Classical Heisenberg spins on the Shastry–Sutherland lattice, with J₁, J₂ and J₅

The infinite Shastry–Sutherland lattice has sites (1,−2), (−2,−1), (2,1), (−1,2), repeated with periods (6,0) and (0,6), with metric R² = x² + y². Each site has a classical unit vector S in three dimensions, and H = Σ J Sᵢ·Sⱼ, counting each pair once, with couplings labelled by symmetry class.

class | R² | example | pairs per site
1 | 8 | (4,−1) to (2,1) | 1/2
2 | 10 | (2,1) to (−1,2) | 2
5 | 34 | (1,−2) to (−4,1) | 2

Bound the ground-state energy per site, E₀, for (J₁, J₂, J₅) = (−4, 2, −1), (3, 1, 1), (5, 3, 1) and (−5, −4, 1).

Decimal bounds are rounded outwards (lower ones down, upper ones up). The field that saturates the spins is rounded up, and gaps come from the printed bounds.

The Luttinger–Tisza method relaxes |S| = 1 on every site to ⟨|S|²⟩ = 1 on average. The energy is then a quadratic form in Fourier modes, so E₀ ≥ min λ(k), where λ is the lowest eigenvalue of Λ = ½ Σ J e^(ik·r), summed over the separations r from one sublattice to another. Here k·r = ux + vy, and the sublattices are those of (2,1), (1,−2), (−1,2) and (−2,−1). The nonzero upper entries are
Λ₁₂ = Λ₃₄ = (1/2)J₂(e^(i(−u+3v)) + e^(i(−u−3v))) + (1/2)J₅(e^(i(5u+3v)) + e^(i(5u−3v)))
Λ₁₃ = Λ₂₄ = (1/2)J₂(e^(i(3u+v)) + e^(i(−3u+v))) + (1/2)J₅(e^(i(3u−5v)) + e^(i(−3u−5v)))
Λ₁₄ = (1/2)J₁ e^(i(2u−2v))
Λ₂₃ = (1/2)J₁ e^(i(−2u−2v))

Symmetric points of the zone, with some exact eigenvalues, are:
k₁ = (0°, 0°): (J₁ − 4J₂ − 4J₅)/2, −J₁/2 (×2), (J₁ + 4J₂ + 4J₅)/2
k₂ = (30°, 0°)
k₃ = (30°, 30°): −J₁/2 (×2), J₁/2 (×2)

For (−4, 2, −1), in terms of each class's mean C = ⟨Sᵢ·Sⱼ⟩, the energy per site is E = −2C₁ + 4C₂ − 2C₅ ≥ −8. A squared sum of the spins a, b, c, … of a cluster is never negative, and averaging it over the cluster's symmetry images constrains these means. Brackets give the classes of its pairs. Elaborate squares can do better than simple ones, but are listed only where they match the best bound from λ.
On the triangle a (4,−1), b (2,1), c (−1,2) [ab in class 1; bc in 2; ac in 5], ⟨|2b + c − a|²⟩ = 6 − 4C₁ + 4C₂ − 2C₅, so L₁ = 3 − 2C₁ + 2C₂ − C₅ ≥ 0.
On the 4-site cluster a (4,−1), b (2,1), c (−1,2), d (1,4) [ab, cd in 1; bc, bd in 2; ac, ad in 5], L₂ = ⟨|2b + c + d − a|²⟩ = 7 − 2C₁ + 8C₂ − 4C₅ ≥ 0. So E + 13/3 = (2/3)L₁ + (1/3)L₂ ≥ 0.
In floating point, λ = −4, −3.6056, −2 at the symmetric points. The least found is −4.1471, at k = (13.4°, 6.7°). A grid of N steps along each reciprocal period misses at most B(2π/N)²/8, where B sums bounds on Λ's second derivatives in those phases. With B = 31/9, the grids N = 8, 64, 8192 (refined only where needed, in interval arithmetic) have the least λ = −4.1464, −4.1471, −4.1471, and so prove E₀ ≥ −4.42, −4.1513, −4.1472, in 5 s.
Coplanar spins at azimuth k·r + φ on the site at r (one φ for each sublattice), with k = (0°, 15.6°), φ = (0°, 180°, 172°, −8°), all at polar angle 90° (as whenever none is given), have C = (0.77494, −0.83788, −0.37715) and E ≤ −4.1471. So −4.1472 ≤ E₀ ≤ −4.1471. Relative to the size of the upper bound, the gaps were 93% (bonds), 4.5% (squares) and 0.0024% (Luttinger–Tisza, all from the grid and rounding). The lower bound used only ⟨|S|²⟩ = 1, so it holds for every mode. The uniform mode has eigenvalue 0, so at magnetization M, E ≥ −4.1472 + 4.1472M², and a field h ≥ 8.30, which adds −hM, saturates the spins.

For (3, 1, 1), E = (3/2)C₁ + 2C₂ + 2C₅ ≥ −11/2.
On the sites of L₂, ⟨|a + b + c + d|²⟩ = 4 + 4C₁ + 4C₂ + 4C₅, so L₃ = 1 + C₁ + C₂ + C₅ ≥ 0. So E + 5/2 = (3/2)L₃ + (1/2)(1 + C₂) + (1/2)(1 + C₅) ≥ 0.
Here λ = −5/2, −3/2, −3/2 at the symmetric points. The least found is −5/2, at k₁.
Collinear spins with k = (0°, 0°), φ = (0°, 180°, 180°, 0°) have C = (1, −1, −1) and E = −5/2. So E₀ = −5/2. The gaps were 120% (bonds) and 0 (squares).

For (5, 3, 1), E = (5/2)C₁ + 6C₂ + 2C₅ ≥ −21/2.
On (2,1), (−1,2), (1,4) [bc in 1; ab, ac in 2], ⟨|2a + b + c|²⟩ = 6 + 2C₁ + 8C₂, so L₄ = 3 + C₁ + 4C₂ ≥ 0. So E + 11/2 = 2L₃ + (1/2)L₄ + 2(1 + C₂) ≥ 0.
Here λ = −11/2, −3.2016, −5/2 at the symmetric points. The least found is −11/2, at k₁.
Collinear spins with k = (0°, 0°), φ = (0°, 180°, 180°, 0°) have C = (1, −1, −1) and E = −11/2. So E₀ = −11/2. The gaps were 91% (bonds) and 0 (squares).

For (−5, −4, 1), E = −(5/2)C₁ − 8C₂ + 2C₅ ≥ −25/2.
On the sites of L₄, ⟨|b + c − 2a|²⟩ = 6 + 2C₁ − 8C₂, so L₅ = 3 + C₁ − 4C₂ ≥ 0.
On the sites of L₁, ⟨|3b − a − 2c|²⟩ = 14 − 6C₁ − 12C₂ + 4C₅, so L₆ = 7 − 3C₁ − 6C₂ + 2C₅ ≥ 0. So E + 17/2 = (1/2)L₅ + L₆ ≥ 0.
Here λ = −17/2, −5.5902, −5/2 at the symmetric points. The least found is −17/2, at k₁.
Collinear spins with k = (0°, 0°), φ = (0°, 0°, 0°, 0°) have C = (1, 1, 1) and E = −17/2. So E₀ = −17/2. The gaps were 47% (bonds) and 0 (squares).